A wire network of five cells at flux 3/10 per square

1 · · · ·
2 3 3 4 ·
3 3 5 4 4

Equal digits mark the unit squares of one cell, and thin wires follow the cells' outlines. With f = 3/10 flux quanta per square, bound the lowest eigenvalue λ of (−i d/ds − a)², where a is the vector potential along a wire and junctions are Kirchhoff. In a superconductor, λ sets the Little–Parks shift of Tc.

Bounds are rounded outwards (lower ones down, upper ones up). Percentages come from the printed bounds.

From the picture's lower left corner, the junctions are at A(0, 2), B(1, 2), C(3, 2), D(0, 1), E(3, 1), F(2, 0), G(3, 0). A ring of length P whose flux is δ from an integer costs at least (2πδ/P)². Share out each wire's kinetic energy among rings:

cells enclosed | wires | P | flux | level | share | share×level ≥
5 | EF EG FG | 4 | 3/10 | 9π²/400 | 1/4 | 0.0555
1, 2 | AB′ AD BD | 6 | 3/5 | 4π²/225 | 1/4 | 0.0438
2, 3 | AB AD BC CE DF EF | 10 | 3/2 | π²/100 | 1/4 | 0.0246
4, 5 | CE CG EF FG | 10 | 6/5 | π²/625 | 1/4 | 0.0039
2, 3, 4 | AB AD BC CG DF EF EG | 16 | 12/5 | π²/400 | 1/4 | 0.0061
3, 4, 5 | BC BD CG DF FG | 14 | 12/5 | 4π²/1225 | 1/2 | 0.0161

No wire's shares may exceed 1 in all, and each wire collects share×level from every ring through it. The phase θ is for later.

wire | cells beside it | ℓ | θ = 2πf∫x dy | share used | cost per probability
AB | 1, 2 | 1 | 0 | 1/2 | 0.0246 + 0.0061 = 0.0307
AB′ | 1 | 3 | −3π/5 | 1/4 | 0.0438
AD | 2 | 1 | 0 | 3/4 | 0.0438 + 0.0246 + 0.0061 = 0.0745
BC | 3 | 2 | 0 | 1 | 0.0246 + 0.0061 + 0.0161 = 0.0468
BD | 2, 3 | 2 | −3π/5 | 3/4 | 0.0438 + 0.0161 = 0.0599
CE | 3, 4 | 1 | −9π/5 | 1/2 | 0.0246 + 0.0039 = 0.0285
CG | 4 | 6 | −27π/5 | 1 | 0.0039 + 0.0061 + 0.0161 = 0.0261
DF | 3 | 3 | 0 | 1 | 0.0246 + 0.0061 + 0.0161 = 0.0468
EF | 3, 5 | 2 | −6π/5 | 1 | 0.0555 + 0.0246 + 0.0039 + 0.0061 = 0.0901
EG | 4, 5 | 1 | −9π/5 | 1/2 | 0.0555 + 0.0061 = 0.0616
FG | 5 | 1 | 0 | 1 | 0.0555 + 0.0039 + 0.0161 = 0.0755

The cheapest wire bounds the whole, so λ ≥ 0.0261, set by CG. From above, London's trial state has constant modulus. If its phase winds (0, 0, 2, 1, 0) times around the cells, its loop currents 2πj obey Kirchhoff's equations, with lengths as resistances and winding − flux as the source:

4j₁ − j₂ = −3/10
−j₁ + 4j₂ − 2j₃ = −3/10
−2j₂ + 10j₃ − j₄ − 2j₅ = 2 − 6/5
−j₃ + 8j₄ − j₅ = 1 − 9/10
−2j₃ − j₄ + 4j₅ = −3/10

Thus j ≈ (−0.09207, −0.06826, 0.05951, 0.01474, −0.04156), and Σj×(right side) ≈ 0.10965. Times 4π², over the total length 23, this gives λ ≤ 0.1883. The windings (0, 0, 1, 1, 0) give the next-lowest value, 0.2085.

Solving on each wire gives an exact count. The levels below k² number Σ⌊kℓ/π⌋ plus the negative pivots of the Hermitian matrix with diagonal Σ cot kℓ and off-diagonals −Σexp(iθ)/sin kℓ.

Here every kℓ is below π, so only the pivots count.

k | pivots, A to G | count
0.3012 | 7.23, 5.49, 3.86, 3.48, 4.91, 4.42, 0.0020 | 0
0.3013 | 7.22, 5.48, 3.86, 3.48, 4.91, 4.42, −0.0017 | 1

The count gives 0.090721 ≤ λ ≤ 0.090782. The rings reach 29% of that upper bound, and London's exceeds it by 107%.

The three methods at this and other fields:

flux f | rings' bound, best shares | λ | London's bound | windings
1/20 | 0.0145 | 0.0283 to 0.0284 | 0.0287 | (0, 0, 0, 0, 0)
1/10 | 0.0378 | 0.0732 to 0.0733 | 0.0789 | (0, 0, 1, 0, 0)
1/5 | 0.0335 | 0.0857 to 0.0858 | 0.0904 | (0, 0, 1, 1, 0)
3/10 | 0.0274 | 0.090721 to 0.090782 | 0.189 | (0, 0, 2, 1, 0)
2/5 | 0.0446 | 0.127 to 0.128 | 0.272 | (1, 0, 2, 1, 0)
1/2 | 0.0798 | 0.157 to 0.158 | 0.311 | (0, 1, 2, 2, 0)